Rydberg blockade on a 14-site fragment of the simple cubic lattice, at detuning Δ = 1

Among 14 atoms, the blockaded pairs are 1–2, 1–3, 2–4, 3–4, 3–5, 3–12, 4–6, 5–6, 7–8, 7–9, 8–10, 9–10, 9–12, 9–13, 10–14, 11–12, 13–14. No such pair may be doubly excited. In units of half the Rabi frequency, H = −Σ σˣᵢ − Δk on the allowed configurations, where k counts excited atoms and Δ = 1. Bound the lowest energy E₀.

Bounds, including those on Hψ/ψ, ⟨k⟩ and the cliques' levels, are rounded outwards (lower ones down, upper ones up). Widths come from the printed bounds.

Keeping the blockade only inside the cliques {1,2}, {3,5}, {4,6}, {7,8}, {9,10}, {11,12}, {13,14} enlarges the space, which can only lower the energy. Each clique is then a superatom whose drive grows as √size, with lowest level −(1 + √(1 + 4×2))/2 = −2, so E₀ ≥ −7×2 = −14.

Off-diagonal elements are ≤ 0, so E₀ ≥ min Hψ/ψ for any ψ > 0 (Barta). The N(k) configurations with k excitations leave at most F(k) atoms free to be excited. Take ψ = 1ᵏ. Then Hψ/ψ (last column) is lowest for an excited set that leaves the most free:
k | N | such a set | its free atoms | F | −k − k − F ≥
0 | 1 | {} | {1…14} | 14 | −14
1 | 14 | {11} | {1…10,13,14} | 12 | −14
2 | 74 | {1,4} | {5,7…14} | 9 | −13
3 | 189 | {1,4,5} | {7…14} | 8 | −14
4 | 250 | {1,4,5,11} | {7,8,9,10,13,14} | 6 | −14
5 | 166 | {1,4,5,7,10} | {11,12,13} | 3 | −13
6 | 48 | {1,4,5,7,10,13} | {11,12} | 2 | −14
7 | 5 | {1,4,5,7,10,11,13} | {} | 0 | −14
So this ψ gives E₀ ≥ −14.00. From above, ψ = 1.1ᵏ weights the rows by N×1.21ᵏ ≈ 1, 16.9, 108, 335, 536, 431, 151, 19.0. The unrounded weights give ⟨k⟩ ≥ 4.114, so E₀ ≤ −(1 + 2/1.1)⟨k⟩ ≤ −11.59.

Now let ψ be any function of k. Barta gives E₀ ≥ −13.65 if every ratio r(k) = ψ(k+1)/ψ(k) has F(k)r(k) ≤ 13.65 − k − k/r(k−1). Rounding each down:
  r(0) = 13.65/14 → 0.975
  r(1) = (13.65 − 1 − 1/0.975)/12 → 0.968
  r(2) = (13.65 − 2 − 2/0.968)/9 → 1.064
  r(3) = (13.65 − 3 − 3/1.064)/8 → 0.978
  r(4) = (13.65 − 4 − 4/0.978)/6 → 0.926
  r(5) = (13.65 − 5 − 5/0.926)/3 → 1.083
  r(6) = (13.65 − 6 − 6/1.083)/2 → 1.054
and finally 13.65 − 7 − 7/1.054 ≈ 0.0086 ≥ 0. This is a tridiagonal eigenproblem with squared off-diagonals (k+1)F(k) = 14, 24, 27, 32, 30, 18, 14. Rayleigh's upper bound replaces F(k) by its mean (k+1)N(k+1)/N(k), giving 14, 2²×74/14 ≈ 21.1, 3²×189/74 ≈ 23.0, 4²×250/189 ≈ 21.2, 5²×166/250 ≈ 16.6, 6²×48/166 ≈ 10.4, 7²×5/48 ≈ 5.10.

Barta's and Rayleigh's bounds, each optimized separately, with parameters counted after symmetry and widths relative to the 4.9815 that driving provably gains below −7:
  ψ(k), from the two tridiagonal eigenvalues (7 parameters): [−13.6463, −11.6409], 40%
  a factor per excited atom (6 parameters): [−14.0000, −11.9005], 42%
  × a function of k (12 parameters): [−13.5968, −11.9048], 34%
  × a factor per free atom (17 parameters): [−12.2679, −11.9649], 6.1%
  × second-neighbour pair factors (23 parameters): [−12.1922, −11.9673], 4.5%
  eigenvector (all 747 configurations): [−11.9816, −11.9815]

Elsewhere ψ(k) gives [−3.13, −2.97] at Δ = −4, [−9.67, −8.23] at Δ = 0, [−18.71, −16.61] at Δ = 2 and [−140.70, −140.25] at Δ = 20. For large Δ the ends approach −7Δ − 14/Δ and −7Δ − 5.10/Δ.